Where Temple's bound loses for ¹Σg⁺, ³Σu⁺ and ¹Σu⁺ in two electrons on four charges 2/3 (line with spacings R, 2R and R, R = 2.5 bohr)

Two electrons move in the continuum around fixed point charges: X(1), X(2), X(3) and X(4) lie on a line in that order, with spacings R, 2R and R, where R = 2.5. In atomic units Ĥ = h₁ + h₂ + 1/r₁₂, with h = −∇²/2 − (2/3)/r_X(1) − (2/3)/r_X(2) − (2/3)/r_X(3) − (2/3)/r_X(4). Energies omit the Coulomb energy among the centres, 2·(4/9)/2.5 + (4/9)/5 + 2·(4/9)/7.5 + (4/9)/10 ≈ 0.607. The point group is D∞h, of whose rotations about the z axis only multiples of 45° are used to sort the states. In each of the sectors ¹Σg⁺ (totally symmetric), ³Σu⁺ (transforming like z) and ¹Σu⁺, the levels are E₀ ≤ E₁ ≤ …, with each multiplet counted once. How is a trial function's residual spread over kinetic energy, and what does weighting it gain?

Bounds are rounded outwards (lower ones and ρ down, upper ones up), and gaps and percentages come from the printed numbers. Gaps, w and w·m are rounded up, and shares of ‖r‖² down.

Certified lower bounds on the levels of h include −0.7355 (1σg), −0.7103 (1σu), −0.5108 (2σg) and −0.4281 (2σu). Their sums bound the levels of Ĥ, as the repulsion is positive. Bazley's projection, 1/r₁₂ ≥ (Q r₁₂ Q)⁻¹ with Q spanned by the pairs of 29 orbitals, restores part of it:

sector | some low configurations without repulsion | Bazley's E₀ ≥ | Bazley's E₁ ≥
¹Σg⁺ | (1σg)² −1.4710, (1σu)² −1.4206, 1σg 2σg −1.2463 | −1.2997 | −1.0840
³Σu⁺ | 1σg 1σu −1.4458, 1σu 2σg −1.2211, 1σg 2σu −1.1636 | −1.2986 | −1.0455
¹Σu⁺ | 1σg 1σu −1.4458, 1σu 2σg −1.2211, 1σg 2σu −1.1636 | −1.0959 | −1.0210

For a normalized ψ of K symmetrized correlated Gaussians, λ = ⟨Ĥ⟩ is an upper bound and r = (Ĥ − λ)ψ is the residual. If λ < ρ ≤ E₁, then (Ĥ − E₀)(Ĥ − ρ) ≥ 0, which gives Temple's E₀ ≥ λ − ‖r‖²/(ρ − λ). Even with half its kinetic energy, h is certified to stay above −1.11. So with T the electrons' kinetic energy and any s > 0, Ĥ + c ≥ (T + s)/2 for c = 2.22 + s/2. Dividing the product by Ĥ + c discounts the residual's short wavelengths, and gives the weighted bound E₀ ≥ λ − μ(ρ + c)/(ρ − λ) for a certified μ ≥ 2⟨r|(T + s)⁻¹|r⟩. Both norms are rounded up far enough to cover the rounding of λ.

Both norms come from m(t) = ⟨r|exp(−tT)|r⟩, in which kinetic energies above about 1/t are damped: ‖r‖² = m(0), and μ must be at least 2∫exp(−st)m(t)dt over t > 0. That integrand is convex, so trapezoids overestimate it, and any μ ≥ Σ w·m will do. The weight w is exp(−st) times the lengths of the intervals beside t, with 2/s for the unbounded one. Each sector's first table has m for several bases, and that sum for the largest, all rounded up. Its second compares some smaller bases' gaps with their error, estimated by the height δ of their λ above the best one.

¹Σg⁺ has ρ = −1.084, s = 0.5 and c = 2.47:

t | m, K = 16 | m, K = 64 | m, K = 256 | w | w·m
0 | 0.0508 | 0.0103 | 0.00140 | 2.00×10⁻⁵ | 2.80×10⁻⁸
2×10⁻⁵ | not computed | not computed | 5.18×10⁻⁵ | 0.000100 | 5.18×10⁻⁹
0.0001 | not computed | 0.00267 | 1.75×10⁻⁵ | 0.000480 | 8.40×10⁻⁹
0.0005 | not computed | 0.000937 | 6.06×10⁻⁶ | 0.00190 | 1.16×10⁻⁸
0.002 | 0.0167 | 0.000411 | 2.77×10⁻⁶ | 0.00950 | 2.64×10⁻⁸
0.01 | 0.00605 | 0.000111 | 1.08×10⁻⁶ | 0.0478 | 5.17×10⁻⁸
0.05 | 0.00228 | 2.87×10⁻⁵ | 3.28×10⁻⁷ | 0.186 | 6.11×10⁻⁸
0.2 | 0.000583 | 7.50×10⁻⁶ | 7.35×10⁻⁸ | 0.860 | 6.33×10⁻⁸
1 | 7.09×10⁻⁵ | 8.40×10⁻⁷ | 5.87×10⁻⁹ | 2.92 | 1.72×10⁻⁸

The sum is at most 2.73×10⁻⁷. With μ = 2.73×10⁻⁷ and λ = −1.29859363 the gap is 2.73×10⁻⁷·1.386/0.21459363 ≤ 0.00000177, against Temple's 0.00140/0.21459363 ≤ 0.00653. So E₀ ∈ [−1.29859540, −1.29859363].

K | λ | δ | ‖r‖² | μ | Temple gap/δ | weighted gap/δ
2 | −1.259 | 0.0396 | 0.202 | 0.0775 | 29 | 16
4 | −1.287 | 0.0116 | 0.137 | 0.0204 | 58 | 12
8 | −1.2954 | 0.00319 | 0.0969 | 0.00692 | 144 | 14
32 | −1.29848 | 0.000114 | 0.0249 | 0.000259 | 1018 | 15
64 | −1.298583 | 1.06×10⁻⁵ | 0.0103 | 2.76×10⁻⁵ | 4528 | 17

³Σu⁺ has ρ = −1.046, s = 0.5 and c = 2.47:

t | m, K = 16 | m, K = 64 | m, K = 256 | w | w·m
0 | 0.0448 | 0.00911 | 0.00133 | 2.00×10⁻⁵ | 2.66×10⁻⁸
2×10⁻⁵ | not computed | not computed | 3.30×10⁻⁵ | 0.000100 | 3.30×10⁻⁹
0.0001 | not computed | 0.00203 | 1.12×10⁻⁵ | 0.000480 | 5.38×10⁻⁹
0.0005 | not computed | 0.000620 | 4.09×10⁻⁶ | 0.00190 | 7.78×10⁻⁹
0.002 | 0.0120 | 0.000227 | 1.85×10⁻⁶ | 0.00950 | 1.76×10⁻⁸
0.01 | 0.00399 | 6.43×10⁻⁵ | 6.96×10⁻⁷ | 0.0478 | 3.33×10⁻⁸
0.05 | 0.00140 | 1.85×10⁻⁵ | 2.03×10⁻⁷ | 0.186 | 3.78×10⁻⁸
0.2 | 0.000394 | 4.83×10⁻⁶ | 4.80×10⁻⁸ | 0.860 | 4.13×10⁻⁸
1 | 5.96×10⁻⁵ | 4.38×10⁻⁷ | 4.10×10⁻⁹ | 2.92 | 1.20×10⁻⁸

The sum is at most 1.86×10⁻⁷. With μ = 1.86×10⁻⁷ and λ = −1.29749425 the gap is 1.86×10⁻⁷·1.424/0.25149425 ≤ 0.00000106, against Temple's 0.00133/0.25149425 ≤ 0.00529. So E₀ ∈ [−1.29749531, −1.29749425].

K | λ | δ | ‖r‖² | μ | Temple gap/δ | weighted gap/δ
2 | −1.259 | 0.0385 | 0.201 | 0.0766 | 25 | 13
4 | −1.287 | 0.0105 | 0.137 | 0.0198 | 54 | 11
8 | −1.2946 | 0.00289 | 0.0962 | 0.00642 | 134 | 13
16 | −1.29700 | 0.000494 | 0.0448 | 0.00117 | 361 | 13
64 | −1.2974878 | 6.45×10⁻⁶ | 0.00911 | 1.72×10⁻⁵ | 5616 | 15

¹Σu⁺ has ρ = −1.021, s = 0.5 and c = 2.47:

t | m, K = 16 | m, K = 64 | m, K = 256 | w | w·m
0 | 0.0753 | 0.0185 | 0.00320 | 2.00×10⁻⁵ | 6.40×10⁻⁸
2×10⁻⁵ | not computed | not computed | 0.000696 | 0.000100 | 6.96×10⁻⁸
0.0001 | not computed | not computed | 0.000169 | 0.000480 | 8.12×10⁻⁸
0.0005 | not computed | 0.00534 | 4.78×10⁻⁵ | 0.00190 | 9.09×10⁻⁸
0.002 | not computed | 0.00208 | 1.72×10⁻⁵ | 0.00950 | 1.64×10⁻⁷
0.01 | 0.0232 | 0.000625 | 5.65×10⁻⁶ | 0.0478 | 2.71×10⁻⁷
0.05 | 0.00768 | 0.000185 | 1.68×10⁻⁶ | 0.186 | 3.13×10⁻⁷
0.2 | 0.00236 | 5.00×10⁻⁵ | 4.60×10⁻⁷ | 0.860 | 3.96×10⁻⁷
1 | 0.000332 | 5.04×10⁻⁶ | 4.95×10⁻⁸ | 2.92 | 1.45×10⁻⁷

The sum is at most 1.60×10⁻⁶. With μ = 1.60×10⁻⁶ and λ = −1.0899781 the gap is 1.60×10⁻⁶·1.449/0.0689781 ≤ 0.0000337, against Temple's 0.00320/0.0689781 ≤ 0.0464. So E₀ ∈ [−1.0900118, −1.0899781].

K | λ | δ | ‖r‖² | μ | Temple gap/δ | weighted gap/δ
2 | −1.031 | 0.0590 | 0.163 | 0.0898 | 276 | 221
4 | −1.062 | 0.0280 | 0.144 | 0.0455 | 125 | 57
8 | −1.076 | 0.0140 | 0.123 | 0.0234 | 160 | 44
16 | −1.0871 | 0.00288 | 0.0753 | 0.00632 | 396 | 48

At most 2.72 m(t) of ‖r‖² can lie at kinetic energies T < 1/t, so the rest lies higher. That share is shown for the largest basis, using a lower bound on its ‖r‖². The table also gives the factors by which the error and the two norms fall as K grows, and the enclosure's width relative to the ionization energy (the ion's ground energy, from a separate trial function, less this level's upper bound: −0.735 + 1.298 = 0.563 for ¹Σg⁺, −0.735 + 1.297 = 0.562 for ³Σu⁺, −0.735 + 1.089 = 0.354 for ¹Σu⁺).

sector | share of ‖r‖² | K | δ falls by | μ by | ‖r‖² by | width | seconds for the largest basis
¹Σg⁺ | 1 − 2.72·5.18×10⁻⁵/0.00139 ≥ 89% at T > 50000 | 8 → 64 | 301 | 251 | 9.4 | 0.00031% | 37
³Σu⁺ | 1 − 2.72·3.30×10⁻⁵/0.00131 ≥ 93% at T > 50000 | 8 → 64 | 448 | 373 | 11 | 0.00019% | 42
¹Σu⁺ | 1 − 2.72·0.000169/0.00318 ≥ 85% at T > 10000 | 4 → 16 | 9.7 | 7.2 | 1.9 | 0.0095% | 36